4 + 4 unequal charges on the sphere S² with the Coulomb repulsion 1/r

8 classical particles lie on the unit sphere in ℝ³: 4 of kind A with charge q = 1 and 4 of kind B with charge q = 3. A pair at chord distance r has the energy qq′ times 1/r. Enclose the lowest total energy E₀.

Bounds are rounded outwards (lower ones down, upper ones up). Unless stated otherwise, gaps come from the printed bounds.

With t = x·y = 1 − r²/2, two unit charges have f(t) = 1/(2 − 2t)^(1/2). The zonal polynomials of S² are P₁ = t, P₂ = (3t² − 1)/2, P₃ = (5t³ − 3t)/2, P₄ = (35t⁴ − 30t² + 3)/8, … By the addition theorem, Σ_ij z_i z_j P_k(t_ij) ≥ 0 for any weights z.

First take z = q. Then any h = Σ c_k P_k ≤ f with c₁, c₂, … ≥ 0 gives E₀ ≥ [256c₀ − 40h(1)]/2, as Σq = 16 and Σq² = 40. That is the Delsarte–Yudin problem for M = 32/5 ≈ 6.4 equal particles. If their low multipoles vanished, a particle's partners would have Σ t^j = M⟨t^j⟩ − 1, with the uniform average ⟨t^j⟩, that is −1, 1.1333, −1, 0.28, … The best h of degree m touches f at the nodes t of their Gauss or Radau rule, with weights w, and proves 20 Σ w f. The table uses the unrounded t and w.
m | t (w) | f(t) | lower bound
1 | −5/27 (5.4) | 0.6495 | 70.14
2 | −1 (1.13), 1/33 (4.27) | 0.5000, 0.7181 | 72.62
3 | −0.895 (1.39), 0.062 (4.01) | 0.5136, 0.7301 | 72.814

A single h touches f at the same t for all pairs, whatever their charges. Instead give pairs of the kinds a and b their own h_ab = c_ab + Σ G_k[a, b] P_k ≤ f. If the matrices G_k are positive semidefinite, each multipole term T_k = ½ Σ_ij q_i q_j G_k[a_i, a_j] P_k(t_ij) is nonnegative, and E is a constant plus Σ_pairs qq′(f − h_ab) + Σ T_k. A certificate of degree 3, checked in interval arithmetic, is
h_AA = 0.82438 + 0.5529 P₁ + 0.3248 P₂ + 0.1457 P₃
h_AB = 0.79935 + 0.4458 P₁ + 0.1918 P₂ + 0.0489 P₃
h_BB = 0.76255 + 0.3595 P₁ + 0.1133 P₂ + 0.0165 P₃
The G_k pass an exact positivity test, with determinants 3.0×10⁻⁵, 1.3×10⁻⁵, 1.3×10⁻⁵. The constant is qq′c_ab for each pair, less ½q² Σ_k G_k[a, a] for each particle:
E₀ ≥ 6 × 0.82438 + 48 × 0.79935 + 54 × 0.76255 − 2 × 1.0234 − 18 × 0.4893 = 73.63858.

Semidefinite programs give the best certificates. The middle columns are the dual optimum's nearest shell with at least 0.05 partners, as t (partners), and are uncertified.
degree | A around A | A around B | B around B | lower bound | seconds
1 | 0.03 (3) | −0.111 (4) | −0.273 (3) | 70.35 | 0.04
2 | 0.361 (3) | 0.147 (2.76) | −0.133 (2.7) | 73.061 | 0.07
3 | 0.566 (1.22) | 0.233 (2.88) | −0.15 (2.46) | 73.6426 | 0.09
4 | 0.55 (1.33) | 0.24 (2.79) | −0.144 (2.47) | 73.6594 | 0.1
7 | 0.532 (0.93) | 0.246 (2.99) | −0.106 (2.09) | 73.70152 | 0.2
14 | 0.532 (0.93) | 0.246 (2.99) | −0.106 (2.09) | 73.70152 | 0.4

The best of 800 numerical descents (point group D2d) has its nearest pairs in these ranges (up to four in a row).
pairs | t (partners) | energy of all such pairs
A around A | 0.51 (1), −0.75 (2) | 4.14675
A around B | 0.25 to 0.23 (3), −0.72 (1) | 35.68811
B around B | −0.08 (2), −0.84 (1) | 33.87187
So 73.70152 ≤ E₀ ≤ 73.70673. Relative to the correlation energy (the 34.29 saved over random positions), the gap is 2.6% with a single h of degree 3, and with matrices 9.8% at degree 1, 1.9% at 2, 0.19% at 3, 0.14% at 4, 0.015% at 7 and 0.015% at 14.

From unrounded values, the last gap comes from f − h on BB pairs (26%), T₄ (24%), T₃ (16%), f − h on AB pairs (12%) and other terms, each no larger (22% in all). In the degree-14 certificate, the top eigenvectors of G₁, G₂, …, times the charges, weight a B 2.37, 1.7, 0.87, −0.15, −1.39 times as much as an A, against the charge ratio 3.